Closed-walk bounds for the Kitaev model on a bond-depleted diamond lattice, K = (3, 1, 2, 1)

Spins 1/2, with their three Pauli matrices Γ, sit on an infinite diamond lattice with 3/8 of its bonds removed. Its 3D cell has eight sites (A1 to A4, B1 to B4), and A4(0,0,−1) is A4 shifted by (0,0,−1) cells. Each cell's ten bonds form four symmetry classes:
class 1, K₁ = 3: A1–B1, A2–B4, A3–B3, A4–B2 (making dimers)
class 2, K₂ = 1: A1–A2, A3–A4 (making dimers)
class 3, K₃ = 2: A1–A4(0,0,−1), A2–A3 (making dimers)
class 4, K₄ = 1: B1–B4(0,−1,0), B2–B3(1,1,0) (making dimers)
A site uses a different Γ for each of its bonds in H = Σ K ΓᵢΓⱼ. Bound the ground-state energy per site, e, without assuming a flux sector.

Bounds are rounded outwards (lower ones down, upper ones up). Gaps come from the printed bounds.

Kitaev's mapping turns H into free Majorana fermions with conserved bond signs uᵢⱼ = −uⱼᵢ = ±1. For the best signs, e = −⟨|ε|⟩/2, averaged over the eigenvalues ε of Mᵢⱼ = iKuᵢⱼ. Row sums show |ε| ≤ 6. The moments μₙ = ⟨εⁿ⟩ count closed walks, and odd loops cancel against their reverses. Let w₁, w₂ be the mean product of iu around these loops, from −1 (π flux) to 1:
w₁: A1–A2–B4–B1(0,1,0)–A1(0,1,0)–A4(0,1,−1)–A3(0,1,−1)–A2(0,1,−1)–A1(0,1,−1)–B1(0,1,−1)–B4(0,0,−1)–A2(0,0,−1)–A3(0,0,−1)–A4(0,0,−1), two 14-site loops a cell
w₂: A1–B1–B4(0,−1,0)–A2(0,−1,0)–A3(0,−1,0)–A4(0,−1,0)–B2(0,−1,0)–B3(1,0,0)–A3(1,0,0)–A2(1,0,0)–B4(1,0,0)–B1(1,1,0)–A1(1,1,0)–A4(1,1,−1)–A3(1,1,−1)–B3(1,1,−1)–B2(0,0,−1)–A4(0,0,−1), two 18-site loops a cell
With ΣK² = 14 at A1 and 10 at B1,
  μ₂ = 12
  μ₄ = 206
  μ₆ = 4092
  μ₈ = 86758
  μ₁₀ = 1907132
  μ₁₂ = 42927452
  μ₁₄ = 982910360 + 9072w₁
  μ₁₆ = 22801027334 + 1264896w₁
  μ₁₈ = 534393897468 + 100135440w₁ + 944784w₂

Cauchy–Schwarz gives e ≥ −√μ₂/2 ≥ −1.7321. An even polynomial that touches t = |ε| from above at 5/2 and 9/2 uses more:
  488025 + 142684t² − 4112t⁴ + 64t⁶ − 493920t = (2t − 5)²(2t − 9)²(241 + 56t + 4t²) ≥ 0.
Averaging gives 493920⟨|ε|⟩ ≤ 1615049 for any flux. So e ≥ −1615049/987840 > −1.6350.

For a trial sector, take u = 1 along each bond as listed, but −1 on A2–B4 and A4–B2, repeated in every cell. Then w₁ = 1 and w₂ = 1, and this sector has μ₄ = 206 and μ₆ = 4092. Hölder's inequality gives e ≤ −√(μ₂³/μ₄)/2 ≤ −1.4481, and polynomials under |ε| of degree 8, 12, 16, 20 and 32 give −1.5793, −1.6110, −1.6188, −1.6222 and −1.6233. An uncertified band sum is −1.6234.

Any even polynomial above |ε| on [0, 6] bounds e from below once every loop is given its worst flux. A linear program picks one of each degree, and Sturm's theorem checks it. The last two columns describe the uncertified optimum.
degree | loop types | e ≥ | relative gap to −1.6233 | touches at t | w₁, w₂
2 | 0 | −1.7321 | 6.7% | 3.5 | –
4 | 0 | −1.6768 | 3.3% | 3.1, 6.0 | –
6 | 0 | −1.6338 | 0.65% | 2.3, 4.6 | –
8 | 0 | −1.6301 | 0.42% | 2.2, 4.5, 6.0 | –
10 | 0 | −1.6255 | 0.14% | 1.9, 3.7, 4.8 | –
12 | 0 | −1.6249 | 0.099% | 1.9, 3.5, 4.8, 6.0 | –
14 | 1 | −1.6239 | 0.037% | 1.7, 2.9, 4.2, 4.9 | 1
16 | 1 | −1.6237 | 0.025% | 1.7, 2.8, 4.1, 4.9, 6.0 | 1
18 | 2 | −1.6235 | 0.012% | 1.6, 2.5, 3.8, 4.6, 5.0 | 1, 1
20 | 3 | −1.6235 | 0.012% | 1.6, 2.5, 3.7, 4.5, 5.0, 6.0 | 1, 1

The best lower bound is the table's entry for degree 18, from a separate polynomial that isn't printed. So −1.6235 ≤ e ≤ −1.6233.